Handy–Bessis bounds for the well x⁶ + 2x⁵ + 0.1x⁴ − 5x³ + 3x²

A particle on the whole line has H = p² + V, with V = x⁶ + 2x⁵ + 0.1x⁴ − 5x³ + 3x² and ħ = 2m = 1. Bound the lowest level, E₀.

Bounds, including derived ones, are rounded outwards (lower ones down, upper ones up). Widths come from the printed numbers.

The lowest state has no node, so μₜ = ∫xᵗψ dx are the moments of a positive measure. For a test function h, (H − E)h = R with
  R = −h″ + (x⁶ + 2x⁵ + 0.1x⁴ − 5x³ + 3x² − E)h.
At E = E₀, ∫Rψ dx = 0. Taking h = xᵗ gives
  μₜ₊₆ + 2μₜ₊₅ + 0.1μₜ₊₄ − 5μₜ₊₃ + 3μₜ₊₂ − Eμₜ − t(t − 1)μₜ₋₂ = 0
With μ₀ = 1, in terms of E, μ₁, μ₂, μ₃, μ₄ and μ₅,
  μ₆ = E − 3μ₂ + 5μ₃ − 0.1μ₄ − 2μ₅
  μ₇ = −2E + Eμ₁ + 6μ₂ − 13μ₃ + 5.2μ₄ + 3.9μ₅
  μ₈ = 2 + 3.9E − 2Eμ₁ − 11.7μ₂ + Eμ₂ + 25.5μ₃ − 13.39μ₄ − 2.6μ₅
  μ₉ = −4 − 2.6E + 6μ₁ + 3.9Eμ₁ + 7.8μ₂ − 2Eμ₂ − 24.7μ₃ + Eμ₃ + 25.76μ₄ − 8.19μ₅

Their Hankel matrix must be positive. For instance,
  μ₄μ₆ − μ₅² = Eμ₄ − 3μ₂μ₄ + 5μ₃μ₄ − 0.1μ₄² − 2μ₄μ₅ − μ₅² ≥ 0
Where that fails, some h has R > 0, which the integral above forbids at E₀. At E = 1.3,
  h = x⁴ − x³ − 4x² + 1.8x + 5.9
  h″ = 12x² − 6x − 8
  R = x¹⁰ + x⁹ − 5.9x⁸ − 11.3x⁷ + 17.1x⁶ + 28.98x⁵ − 21.71x⁴ − 22.8x³ + 10.9x² + 3.66x + 0.33
R is positive, with minimum 0.081 at x ≈ −0.127. As h > 0 too, the local energy E + R/h exceeds E, and E₀ > 1.3 (Barta).
At E = 2.2,
  h = x⁶ − x⁵ − 8x⁴ + 6x³ + 24x² − 10x − 24
  h″ = 30x⁴ − 20x³ − 96x² + 36x + 48
  R = x¹² + x¹¹ − 9.9x¹⁰ − 15.1x⁹ + 43.2x⁸ + 75.6x⁷ − 97.8x⁶ − 148.8x⁵ + 107.2x⁴ + 96.8x³ − 28.8x² − 14x + 4.8
R is positive, with minimum 1.1 at x ≈ 0.304. Here h changes sign at x ≈ −1.12 and 1.61. Kept only where h < 0, so that hR < 0, the test function is a trial state of energy below E, so E₀ < 2.2.
The table has the best bounds found as more moments are used, each with an exactly checked h. Diagonalization guides the search for E. The interval's width is relative to the first excitation energy, E₁ − E₀ ≈ 4.32.

moments up to | matrix size | E₀ | width | seconds
x⁶ | 4 | ≥ −0.1 | — | 0.02
x⁸ | 5 | ≥ −0.1 | — | 0.03
x¹⁰ | 6 | ≥ 1.40 | — | 0.03
x¹² | 7 | [1.40, 2.04] | 0.15 | 0.04
x¹⁴ | 8 | [1.48, 2.04] | 0.13 | 0.05
x¹⁶ | 9 | [1.58, 1.89] | 0.072 | 0.07
x²⁰ | 11 | [1.731, 1.7534] | 0.0052 | 0.09
x²⁴ | 13 | [1.7478, 1.7531] | 0.0012 | 0.1
x²⁸ | 15 | [1.7491, 1.75010] | 2.3×10⁻⁴ | 0.2
x³² | 17 | [1.749746, 1.74985] | 2.4×10⁻⁵ | 0.2
x⁴⁰ | 21 | [1.7497903, 1.7497933] | 6.9×10⁻⁷ | 0.4

Any positive factor may multiply both the measure and the test function, which changes the recursion. With moments up to x¹⁶, and factors scaled to the diagonalized state's size:

factor | E₀ | width
exp(−0.4x²) | [1.68, 1.765] | 0.020
exp(−x²) | [1.735, 1.788] | 0.012
exp(−2x²) | [1.713, 1.758] | 0.010
exp(−0.3x⁴) | ≤ 2.6 | —
exp(−0.7x⁴) | ≤ 1.82 | —
exp(−2x⁴) | ≤ 2.12 | —

With the factor exp(−2x²),
  R = −h″ + 8xh′ + (x⁶ + 2x⁵ + 0.1x⁴ − 5x³ − 13x² + 4 − E)h
  μₜ₊₆ + 2μₜ₊₅ + 0.1μₜ₊₄ − 5μₜ₊₃ − 13μₜ₊₂ + [4(2t + 1) − E]μₜ − t(t − 1)μₜ₋₂ = 0
At E = 1.65,
  h = x⁶ + 2x⁵ + 4x⁴ + 3.5x³ + 6.4x² + 2.03x + 5.5
  h′ = 6x⁵ + 10x⁴ + 16x³ + 10.5x² + 12.8x + 2.03
  h″ = 30x⁴ + 40x³ + 48x² + 21x + 12.8
  R = x¹² + 4x¹¹ + 8.1x¹⁰ + 6.7x⁹ − 9.2x⁸ − 30.82x⁷ − 8.95x⁶ + 18.403x⁵ + 14.6x⁴ − 1.665x³ − 2.06x² + 0.0105x + 0.125
R is positive, with minimum 0.042 at x ≈ 0.269. Also h > 0, so E₀ > 1.65.
At E = 1.84,
  h = x⁸ − 1.5x⁶ − 1.7x⁵ − 2.4x⁴ − 3x³ − 5.3x² − 1.8x − 4.77
  h′ = 8x⁷ − 9x⁵ − 8.5x⁴ − 9.6x³ − 9x² − 10.6x − 1.8
  h″ = 56x⁶ − 45x⁴ − 34x³ − 28.8x² − 18x − 10.6
  R = x¹⁴ + 2x¹³ − 1.4x¹² − 9.7x¹¹ − 18.95x¹⁰ − 0.47x⁹ + 82.62x⁸ + 21.4x⁷ − 93.94x⁶ − 15.892x⁵ + 40.439x⁴ + 2.77x³ − 5.438x² − 0.288x + 0.2968
R is positive, with minimum 0.025 at x ≈ 0.317. Here h changes sign at x ≈ −1.42 and 1.97, so E₀ < 1.84.

moments up to | E₀ with this factor | width | seconds
x⁶ | ≥ −16.8 | — | 0.02
x⁸ | [−2.8, 4.4] | 1.7 | 0.04
x¹⁰ | [1.26, 2.7] | 0.33 | 0.04
x¹² | [1.67, 2.07] | 0.093 | 0.05
x¹⁴ | [1.67, 1.81] | 0.032 | 0.05
x¹⁶ | [1.713, 1.758] | 0.010 | 0.07
x²⁰ | [1.7489, 1.7537] | 0.0011 | 0.1
x²⁴ | [1.74938, 1.74989] | 1.2×10⁻⁴ | 0.1
x²⁸ | [1.749782, 1.749835] | 1.2×10⁻⁵ | 0.2
x³² | [1.7497880, 1.7497937] | 1.3×10⁻⁶ | 0.3
x⁴⁰ | [1.74979246, 1.74979254] | 1.9×10⁻⁸ | 0.5

Perturbation theory about the oscillator 4x², whose lowest state is exp(−x²), multiplies that state by 1 + h₁ + h₂ + …, with
  h₁ = (720x − 3x² + 480x³ − 162x⁴ − 192x⁵ − 80x⁶)/1920
Its partial sums, of the terms as rounded, compare with the best bounds on E₀ as follows.

order | energy term | sum | (sum − nearer bound)/(E₁ − E₀)
0 and 1 | 641/320 ≈ 2.003 | 2.003 | 0.059
2 | ≈ −0.398 | 1.605 | −0.034
3 | ≈ 0.653 | 2.258 | 0.12
4 | ≈ −4.759 | −2.501 | −0.98
5 | ≈ 65.855 | 63.354 | 14

Let E* be the lowest level for V = x⁶ + x⁵ + 0.1x⁴ − 5x³ + 3x². With test functions exp(−2x²) h,
  R = −h″ + 8xh′ + (x⁶ + x⁵ + 0.1x⁴ − 5x³ − 13x² + 4 − E)h
  μₜ₊₆ + μₜ₊₅ + 0.1μₜ₊₄ − 5μₜ₊₃ − 13μₜ₊₂ + [4(2t + 1) − E]μₜ − t(t − 1)μₜ₋₂ = 0
  μ₆ = −4 + E + 13μ₂ + 5μ₃ − 0.1μ₄ − μ₅
  μ₇ = 4 − E − 12μ₁ + Eμ₁ − 13μ₂ + 8μ₃ + 5.1μ₄ + 0.9μ₅
  μ₈ = −1.6 + 0.9E + 12μ₁ − Eμ₁ − 8.3μ₂ + Eμ₂ − 8.5μ₃ + 7.91μ₄ + 4.2μ₅
At E = 1.4,
  h = x⁶ + x⁵ + 1.3x⁴ + 1.3x³ + 2.17x² + 0.72x + 1.68
  h′ = 6x⁵ + 5x⁴ + 5.2x³ + 3.9x² + 4.34x + 0.72
  h″ = 30x⁴ + 20x³ + 15.6x² + 7.8x + 4.34
  R = x¹² + 2x¹¹ + 2.4x¹⁰ − 2.3x⁹ − 14.4x⁸ − 16.48x⁷ + 29.817x⁶ + 16.602x⁵ − 16.662x⁴ − 3.18x³ + 2.922x² − 0.168x + 0.028
R is positive, with minimum 0.0087 at x ≈ −0.660. Also h > 0, so E* > 1.4.
At E = 3,
  h = x⁴ − 3x² − 5
  h′ = 4x³ − 6x
  h″ = 12x² − 6
  R = x¹⁰ + x⁹ − 2.9x⁸ − 8x⁷ − 18.3x⁶ + 10x⁵ + 71.5x⁴ + 25x³ + 2x² + 1
R is positive, with minimum 0.99 at x ≈ −0.204. Here h changes sign at x ≈ ±2.05, so E* < 3.
Moments up to x⁴⁰ put E* in [1.54865615, 1.54865627], and E* − E₀ in [−0.20113639, −0.20113619].